A one-dimensional cluster ABC with contact forces

The real line holds one particle A of mass 1, one particle B of mass 4 and one particle C of mass 2. H = Σpᵢ²/2mᵢ + Σgᵢⱼδ(xᵢ − xⱼ) over three pairs (ħ = 1), where g(AB) = −4, g(AC) = −3 and g(BC) = −2. Is ABC stable, and where is the bottom E of its spectrum?

Decimal bounds, including those on the margin of stability, are rounded outwards (lower ones down, upper ones up). Percentages come from the printed bounds.

A pair of reduced mass μ has the cusp exp(−κ|x|), with κ = −μg: κ(AB) = 4 × 4/5 = 16/5, κ(AC) = 3 × 2/3 = 2 and κ(BC) = 2 × 4/3 = 8/3. So AB is bound at −½ × 16/5 × 4 = −32/5, AC is bound at −½ × 2 × 3 = −3 and BC is bound at −½ × 8/3 × 2 = −8/3.

Hall–Post: the internal kinetic energy is the sum of the pairs' relative ones with weights (mᵢ + mⱼ)/7, and each weight divides that pair's energy. That gives E ≥ −(32/5)/(5/7) − 3/(3/7) − (8/3)/(6/7) = −4291/225 ≥ −19.0712.

Barta: E is at least the least Hψ/ψ of any positive ψ. The product ψ of the three cusps cancels every δ, and decays in each gap at the rate a = Σκ of the pairs spanning it. With vᵢ = −∂ᵢ ln ψ/mᵢ, the three orderings up to reflection have
ordering | a | v | Hψ/ψ = −Σ½mv² | probability
ABC | 26/5, 14/3 | −26/5, 2/15, 7/3 | −338/25 − 8/225 − 49/9 = −19 | 22/59
ACB | 26/5, 88/15 | −26/5, −1/3, 22/15 | −338/25 − 1/9 − 968/225 = −269/15 | 35/118
BAC | 88/15, 14/3 | −22/15, 6/5, 7/3 | −968/225 − 18/25 − 49/9 = −157/15 | 39/118
The least value, in ABC, proves E ≥ −19. The probabilities go as 1/Πa, and averaging gives E ≤ −14039/885 ≤ −15.8632.

The v need not be a gradient. Squaring ∂ᵢ + mᵢvᵢ proves E ≥ −max Σ½mv² whenever the separation speeds of two neighbours, before and after their exchange, add up to at least −2g: 8 for AB, 6 for AC and 4 for BC. The optimum rounds to this, with v reversed and negated in mirror images.
ordering | v | Σ½mv²
ABC | −4.72, 0.07, 2.23 | 16.1219
ACB | −4.88, −0.41, 1.43 | 16.1651
BAC | −1.81, 1.4, 2.93 | 16.1171
In ABC, for instance, AB has 4.79 + 3.21 = 8 with BAC and BC has 2.16 + 1.84 = 4 with ACB. Hence E ≥ −16.1651.

For an upper bound, let the rate in a gap depend freely on the two groups that it separates: a = 4.9 for A–BC, 6.2 for B–AC and 4.9 for C–AB.
ordering | probability, rounded to sum to 1 | v | Σ½mv² | contacts Σga
ABC | 0.3875 | −4.9, 0, 2.45 | 18.01 | −19.6 − 9.8 = −29.4
ACB | 0.3062 | −4.9, −0.65, 1.55 | 17.23 | −14.7 − 12.4 = −27.1
BAC | 0.3063 | −1.55, 1.3, 2.45 | 11.65 | −24.8 − 14.7 = −39.5
The unrounded entries give E ≤ −15.9648, and sums of 3, 8 and 24 such functions give −15.9915, −16.0131 and −16.0181 (0.31 s).

Against E ≤ −16.0181, relative gaps are 19% for Hall–Post, 19% for Barta and 0.73% for the unrounded v, whose bound is −16.1345 (4 ms). Uncertified, the optimum's multipliers (and the trial state) give probability 0.411 (0.396) to ABC, 0.321 (0.310) to ACB and 0.268 (0.294) to BAC, while ⟨δ⟩ is 3.88 (3.83) for AB, 3.14 (3.06) for AC and 3.66 (3.77) for BC.

Thresholds are −32/5 for C + AB, −3 for B + AC and −8/3 for A + BC. So ABC is stable, by at least 9.6181 and at most 9.7345, against C + AB.